Freezing one spin at a time: a lower bound for a 12-site piece of the triangular lattice in the Hubbard model

The sites, with one orbital each, lie on a triangular grid:

   1   2       3
 4   5   6   7   8
       9      10
    11  12

The 18 nearest-neighbour bonds are 1–2, 4–5–6–7–8, 11–12, 1–4, 1–5, 2–5, 2–6, 3–7, 3–8, 5–9, 6–9, 7–10, 8–10, 9–11 and 9–12. The Hamiltonian is H = −t Σ hᵢⱼ + U Σ nᵢ↑nᵢ↓, where hᵢⱼ = Σσ (c†ᵢσ cⱼσ + h.c.) hops along a bond. Here t = 1 and U = 4, so energies are in units of t.

We bound E₀, the lowest energy of this finite lattice model with 10 electrons, from below using only 12×12 matrices.

Bounds are rounded outwards (lower ones down, upper ones up), unless marked “about”. Gaps and percentages come from the printed numbers.

The one-electron levels are −3.414, −2.590, −1.925, −0.740, 0, 0.166, 0.774, 1, 1.308, 1.452, 1.822 and 2.148, so 10 free electrons close a shell below a gap of 0.166. Minimizing the one-body part and the interaction separately gives about −17.34. From above, the best determinant found, which breaks spin symmetry with |n↑ − n↓| up to 0.72, gives −10.191 and a Lanczos vector of spin 0 over 627,264 determinants gives E₀ ≤ −11.686, a correlation energy of 1.495.

Every multiplet has a state with five electrons of each spin. Write H = H↑ + H↓, where H↑ has the up spins' one-body terms and half of the interaction. The down electrons don't move in H↑ (a Falicov–Kimball model), so its minimum is found by freezing them on five sites, raising those by 2, and filling the lowest five levels. H↓ has the same minimum. There are 792 patterns, in 428 symmetry classes, and all were bounded in interval arithmetic in 0.01 s. These are the lowest eight and the highest two. A bond is cut if just one of its ends holds a frozen electron.

frozen on | equivalent patterns | bonds cut | moving electrons there | energy ≥
{2, 4, 5, 8, 11} | 2 | 11 | 0.77 | −6.3746
{2, 4, 5, 7, 11} | 2 | 12 | 0.80 | −6.3297
{2, 4, 7, 8, 11} | 2 | 12 | 0.79 | −6.3252
{2, 4, 8, 9, 11} | 2 | 12 | 0.77 | −6.3188
{2, 4, 5, 8, 9} | 1 | 11 | 0.83 | −6.2977
{3, 5, 7, 10, 11} | 2 | 11 | 0.77 | −6.2894
{3, 5, 8, 10, 11} | 2 | 10 | 0.77 | −6.2824
{2, 4, 7, 9, 11} | 2 | 13 | 0.79 | −6.2721
{1, 3, 4, 6, 9} | 2 | 11 | 0.93 | −5.3046
{1, 3, 4, 5, 6} | 2 | 8 | 0.97 | −5.2133

With {2, 4, 5, 8, 11} frozen, the filled levels are −2.731, −2.053, −1.287, −0.304 and 0, and the next is 1.036. Before rounding, the filled levels add up to the table's first energy, so E₀ ≥ 2×(−6.3746) = −12.7492. That closes 81% of the distance from −17.34 to the upper bound and leaves 71% of the correlation energy.

Nothing yet makes the frozen and the moving electrons share one density, as the two spins do at Sᶻ = 0 in any multiplet. Adding Σ wᵢ(nᵢ↑ − nᵢ↓) to H↑ and subtracting it from H↓ leaves H unchanged, and keeps the halves mirror images. A moving electron now pays wᵢ and a frozen one −wᵢ. The table gives mean densities per spin and site for the pattern above, each rounded on its own, and tuned values of w, with w₁ = 0.

equivalent sites | frozen | moving | trial state | w
1 | 0 | 0.67 | 0.42 | 0
2 | 1 | 0.14 | 0.46 | −0.02
3, 10 | 0 | 0.75 | 0.44 | −0.01
4 | 1 | 0.13 | 0.44 | −0.02
5 | 1 | 0.20 | 0.37 | −0.03
6 | 0 | 0.64 | 0.45 | 0.12
7 | 0 | 0.42 | 0.36 | −0.01
8 | 1 | 0.16 | 0.36 | −0.05
9 | 0 | 0.45 | 0.40 | 0.01
11, 12 | 1/2 | 0.35 | 0.42 | −0.06

lowest patterns now | bonds cut | filled levels' sum ≥ | Σw over the pattern | energy ≥
{3, 5, 7, 10, 11} | 11 | −6.3263 | −0.12 | −6.2063
{3, 6, 7, 10, 11} | 8 | −6.1728 | 0.03 | −6.2028
{2, 4, 5, 7, 9} | 12 | −6.2717 | −0.07 | −6.2017
{1, 6, 7, 11, 12} | 11 | −6.2113 | −0.01 | −6.2013
{1, 3, 6, 10, 11} | 13 | −6.1606 | 0.04 | −6.2006
{3, 6, 8, 10, 11} | 9 | −6.2101 | −0.01 | −6.2001

So E₀ ≥ 2×(−6.2063) = −12.4126, and the gap shrinks by 32%, to 49% of the correlation energy. For other U and electron numbers N the same steps give:

U | N | a lowest pattern at w = 0 | bonds cut | E₀ ≥ | with tuned w | E₀ ≤ (determinant)
−4 | 10 | {1, 3, 6, 10, 11} | 13 | −30.241 | −29.682 | −27.529
0.5 | 10 | {2, 5, 7, 8, 11} | 13 | −16.565 | −16.373 | −16.208
2 | 10 | {2, 4, 5, 8, 11} | 11 | −14.608 | −14.323 | −13.395
8 | 10 | {2, 4, 5, 8, 11} | 11 | −10.510 | −10.228 | −7.115
16 | 10 | {2, 3, 4, 10, 11} | 11 | −8.951 | −8.465 | −5.152
4 | 4 | {11, 12} | 2 | −11.908 | −11.051 | −10.358
4 | 6 | {3, 4, 6} | 8 | −14.522 | −13.794 | −12.694
4 | 8 | {2, 3, 4, 10} | 9 | −14.651 | −13.863 | −12.130
4 | 12 | {1, 5, 7, 8, 9, 11} | 13 | −9.912 | −9.053 | −6.452
4 | 14 | {1, 4, 5, 6, 7, 8, 9} | 9 | −3.894 | −3.097 | −0.506
4 | 16 | {1, 2, 3, 5, 6, 7, 8, 9} | 6 | 3.985 | 4.699 | 6.653